A ladder of bounds on the lowest ¹Σ⁺, ³Σ⁺ and ³Π levels of LiHe₃⁷⁺ (line with spacings R, 3R/2 and R, R = 1 bohr)

Two electrons move in the continuum around fixed nuclei: Li, He(1), He(2) and He(3) lie on a line in that order, with spacings R, 3R/2 and R, where R = 1. In atomic units Ĥ = h₁ + h₂ + 1/r₁₂, with h = −∇²/2 − 3/r_Li − 2/r_He(1) − 2/r_He(2) − 2/r_He(3). Energies omit the nuclear repulsion, 4/1 + 6/1 + 4/1.5 + 4/2.5 + 6/2.5 + 6/3.5 ≈ 18.381. The point group is C∞v, of whose rotations about the z axis only multiples of 45° are used to sort the states. In each of the sectors ¹Σ⁺ (totally symmetric), ³Σ⁺ and ³Π (transforming like x), the levels are E₀ ≤ E₁ ≤ …, with each multiplet counted once. Enclose E₀.

Bounds are rounded outwards (lower ones and ρ down, upper ones up). Percentage gaps come from the printed numbers.

The simplest bound unites the centres. With the hydrogen-like g_A = −∇²/2 − 9/r_A, h = (1/3)g_Li + (2/9)g_He(1) + (2/9)g_He(2) + (2/9)g_He(3), so dropping the repulsion and filling each g's shells gives at least −81 for singlets (1s²) and −50.625 for triplets (1s 2s). The states of h below −2.65 are counted by the eigenvalues above 1 of its Birman–Schwinger kernel. Expanding that in 1540 Sturmians, with a bound on the rest, shows that eigenvalue number 16 is at most 0.979, so there are only 15: 7×σ + 3×π + δ. Gaussian orbitals |i⟩ approximate those, and 5×σ + 3×π more allow for correlation. Bounds on their residuals prove h ≥ Σ eᵢ|i⟩⟨i| − 2.65(1 − P), where P projects on all 26. These are the main ones used below, with their radius about the centre of charge, their mean inverse distance from each kind of centre (which shows where they sit) and their e:

orbital | √⟨r²⟩ | ⟨1/r_Li⟩ | ⟨1/r_He(1)⟩ | ⟨1/r_He(2)⟩ | ⟨1/r_He(3)⟩ | e
1σ | 1.45 | 2.62 | 1.39 | 0.46 | 0.31 | −8.154
2σ | 1.30 | 0.59 | 0.83 | 1.80 | 1.10 | −6.684
3σ | 1.32 | 1.20 | 1.67 | 0.87 | 0.78 | −5.989
4σ | 1.79 | 0.49 | 0.73 | 1.24 | 1.64 | −4.635
1π | 1.5 | 0.77 | 0.90 | 0.59 | 0.40 | −4.218
2π | 1.8 | 0.57 | 0.60 | 0.76 | 0.63 | −3.588
3π | 2.2 | 0.57 | 0.58 | 0.56 | 0.56 | −2.769

¹Σ⁺ has 12·13/2 (σ⊗σ) + 6·7/2 (π⊗π) + 1·2/2 (δ⊗δ) = 100 configurations. ³Σ⁺ has 12·11/2 (σ⊗σ) + 6·5/2 (π⊗π) = 81 configurations. ³Π has 12·6 (σ⊗π) + 6·1 (π⊗δ) = 78 configurations. Without repulsion a configuration has its bare energy, the sum of its e. A state with an electron outside P is only known to lie above −8.154 − 2.65 = −10.804, a ceiling on every bound from these orbitals. Bazley's projection restores part of the repulsion: by Cauchy–Schwarz, 1/r₁₂ is at least the operator that is (Q r₁₂ Q)⁻¹ on a set Q of configurations and 0 elsewhere, so that replacement lowers every level.

Alone in Q, a configuration is lifted by 1/⟨r₁₂⟩, which is less than its true ⟨1/r₁₂⟩, while the others stay at their bare energies. The lowest few are:

sector | configuration | bare | ⟨r₁₂⟩ | bare + 1/⟨r₁₂⟩ | ⟨1/r₁₂⟩
¹Σ⁺ | (1σ)² | −8.154 − 8.154 = −16.308 | 0.8216 | −15.09 | 1.66
¹Σ⁺ | 1σ 2σ | −8.154 − 6.684 = −14.838 | 2.199 | −14.38 | 0.645
¹Σ⁺ | 1σ 3σ | −8.154 − 5.989 = −14.143 | 1.438 | −13.45 | 1.25
¹Σ⁺ | (2σ)² | −6.684 − 6.684 = −13.368 | 1.281 | −12.59 | 1.13
³Σ⁺ | 1σ 2σ | −8.154 − 6.684 = −14.838 | 2.311 | −14.41 | 0.502
³Σ⁺ | 1σ 3σ | −8.154 − 5.989 = −14.143 | 1.686 | −13.55 | 0.766
³Σ⁺ | 1σ 4σ | −8.154 − 4.635 = −12.789 | 2.727 | −12.42 | 0.459
³Σ⁺ | 2σ 3σ | −6.684 − 5.989 = −12.673 | 2.097 | −12.20 | 0.560
³Π | 1σ 1π | −8.154 − 4.218 = −12.372 | 1.641 | −11.76 | 0.731
³Π | 1σ 2π | −8.154 − 3.588 = −11.742 | 2.347 | −11.32 | 0.538
³Π | 1σ 3π | −8.154 − 2.769 = −10.923 | 2.425 | −10.51 | 0.542
³Π | 2σ 1π | −6.684 − 4.218 = −10.902 | 2.076 | −10.42 | 0.567

With Q made of all configurations of the lowest orbitals (18 s in all), each sector's first two levels are bounded as follows:

orbitals | size of Q in ¹Σ⁺ | E₀ ≥ | E₁ ≥ | size of Q in ³Σ⁺ | E₀ ≥ | E₁ ≥ | size of Q in ³Π | E₀ ≥ | E₁ ≥
1 | 1 | −15.091 | −14.838 | 0 | −14.838 | −14.143 | 0 | −12.372 | −11.742
2 | 3 | −15.082 | −14.357 | 1 | −14.406 | −14.143 | 0 | −12.372 | −11.742
3 | 6 | −15.048 | −14.333 | 3 | −14.386 | −13.471 | 0 | −12.372 | −11.742
4 | 10 | −15.042 | −14.330 | 6 | −14.382 | −13.444 | 0 | −12.372 | −11.742
8 | 13 | −15.034 | −14.330 | 7 | −14.381 | −13.444 | 8 | −11.756 | −11.257
15 | 35 | −15.003 | −14.325 | 24 | −14.379 | −13.428 | 24 | −11.747 | −11.237
21 | 61 | −14.983 | −14.323 | 46 | −14.378 | −13.418 | 50 | −11.731 | −11.223
26 | 100 | −14.924 | −14.314 | 81 | −14.377 | −13.400 | 78 | −11.725 | −11.210

For a normalized ψ of K symmetrized correlated Gaussians, λ = ⟨Ĥ⟩ is an upper bound and r = (Ĥ − λ)ψ is the residual. If λ < ρ ≤ E₁, then (Ĥ − E₀)(Ĥ − ρ) ≥ 0, which gives Temple's E₀ ≥ λ − ‖r‖²/(ρ − λ). Even with half its kinetic energy, h is certified to stay above −15.5. So with T the electrons' kinetic energy and any s > 0, Ĥ + c ≥ (T + s)/2 for c = 31 + s/2. Dividing the product by Ĥ + c discounts the residual's short wavelengths, and gives the weighted bound E₀ ≥ λ − μ(ρ + c)/(ρ − λ) for a certified μ ≥ 2⟨r|(T + s)⁻¹|r⟩. Both norms are rounded up far enough to cover the rounding of λ.

¹Σ⁺ has ρ = −14.314, s = 5 and c = 33.5:

K | λ | ‖r‖² | μ | Temple's bound | weighted bound | seconds
4 | −14.602 | 26.1 | 0.311 | −105.3 | −35.321 | 0.2
8 | −14.746 | 19.8 | 0.130 | −60.6 | −20.520 | 0.4
16 | −14.795 | 14.2 | 0.0566 | −44.4 | −17.053 | 0.9
32 | −14.819 | 7.20 | 0.0153 | −29.1 | −15.401 | 1.9
64 | −14.825 | 3.99 | 0.00279 | −22.64 | −14.930 | 4.5
128 | −14.8263 | 1.38 | 0.000283 | −17.53 | −14.8369 | 13
256 | −14.826444 | 0.617 | 2.41×10⁻⁵ | −16.04 | −14.827347 | 45

In the last row ρ − λ = 0.512444, so the weighted bound subtracts 2.41×10⁻⁵·19.186/0.512444 ≤ 0.000903.

³Σ⁺ has ρ = −13.4, s = 5 and c = 33.5:

K | λ | ‖r‖² | μ | Temple's bound | weighted bound | seconds
4 | −13.983 | 22.0 | 0.401 | −51.8 | −27.809 | 0.2
8 | −14.219 | 20.2 | 0.225 | −38.9 | −19.741 | 0.4
16 | −14.319 | 13.8 | 0.0835 | −29.4 | −16.146 | 0.9
32 | −14.353 | 7.65 | 0.0195 | −22.39 | −14.765 | 2.0
64 | −14.3615 | 3.40 | 0.00314 | −17.90 | −14.4272 | 4.2
128 | −14.36270 | 1.46 | 0.000327 | −15.88 | −14.36953 | 12
256 | −14.362819 | 0.568 | 3.24×10⁻⁵ | −14.953 | −14.363496 | 44

In the last row ρ − λ = 0.962819, so the weighted bound subtracts 3.24×10⁻⁵·20.1/0.962819 ≤ 0.000677.

³Π has ρ = −11.21, s = 10 and c = 36 (its Gaussians also reach ³Φ, which Bazley's bound puts above −10.804):

K | λ | ‖r‖² | μ | Temple's bound | weighted bound | seconds
4 | −11.475 | 15.8 | 0.159 | −71.1 | −26.349 | 0.3
8 | −11.628 | 13.4 | 0.104 | −43.7 | −17.796 | 0.6
16 | −11.687 | 8.78 | 0.0371 | −30.1 | −13.616 | 1.5
32 | −11.705 | 4.71 | 0.00874 | −21.23 | −12.143 | 3.2
64 | −11.709 | 2.57 | 0.00204 | −16.86 | −11.811 | 7.6
128 | −11.7102 | 1.06 | 0.000336 | −13.83 | −11.7269 | 23
256 | −11.71033 | 0.455 | 7.89×10⁻⁵ | −12.620 | −11.71424 | 74

In the last row ρ − λ = 0.50033, so the weighted bound subtracts 7.89×10⁻⁵·24.79/0.50033 ≤ 0.00391.

Here are the lower bounds together. In brackets is each one's gap to the best upper bound, relative to the ionization energy (the ion's ground energy, from a separate trial function, less this level's upper bound: −8.150 + 14.826 = 6.676 for ¹Σ⁺, −8.150 + 14.362 = 6.212 for ³Σ⁺, −8.150 + 11.710 = 3.560 for ³Π).

method | ¹Σ⁺ | ³Σ⁺ | ³Π
united centres | −81 (991%) | −50.625 (584%) | −50.625 (1093%)
bare | −16.308 (22%) | −14.838 (7.6%) | −12.372 (19%)
Bazley, one configuration | −15.091 (4.0%) | −14.406 (0.70%) | −11.763 (1.5%)
Bazley, 26 orbitals | −14.924 (1.5%) | −14.377 (0.23%) | −11.725 (0.41%)
Temple | −16.04 (18%) | −14.953 (9.5%) | −12.620 (26%)
weighted | −14.827347 (0.014%) | −14.363496 (0.011%) | −11.71424 (0.11%)
E₀ ∈ | [−14.827347, −14.826444] | [−14.363496, −14.362819] | [−11.71424, −11.71033]

³Σ⁺ − ¹Σ⁺ is in [0.462948, 0.464528], and the first row whose bound on ³Σ⁺ proves that order is "Bazley, one configuration". ³Π − ¹Σ⁺ is in [3.112204, 3.117017], and the first row whose bound on ³Π proves that order is "bare". Adding at least 18.380 for the centres puts ¹Σ⁺ above 3.552, at least 10.774 above separated ground-state Li⁺ + He²⁺ + He²⁺ + He²⁺ (at most −(3 − 5/16)² ≤ −7.222, by a screened 1s² trial function). Adding at least 18.380 for the centres puts ³Σ⁺ above 4.016, at least 10.516 above separated ground-state Li²⁺ + He⁺ + He²⁺ + He²⁺ (−9/2 − 2 = −6.5). The lowest triplet is ³Σ⁺, as the same methods give ³Π ≥ −11.71424 and at least −10.804 in every other sector. The last trial functions have these means, which are not bounds (Σ runs over the electrons, and equivalent centres are averaged):

state | kinetic energy | r₁₂ | 1/r₁₂ | Σ1/r_Li | Σ1/r_He(1) | Σ1/r_He(2) | Σ1/r_He(3)
¹Σ⁺ | 6.674 | 1.10 | 1.260 | 4.420 | 2.927 | 1.111 | 0.712
³Σ⁺ | 6.555 | 2.54 | 0.436 | 3.143 | 2.005 | 2.363 | 1.595
³Π | 5.612 | 2.05 | 0.581 | 3.229 | 2.119 | 1.169 | 0.820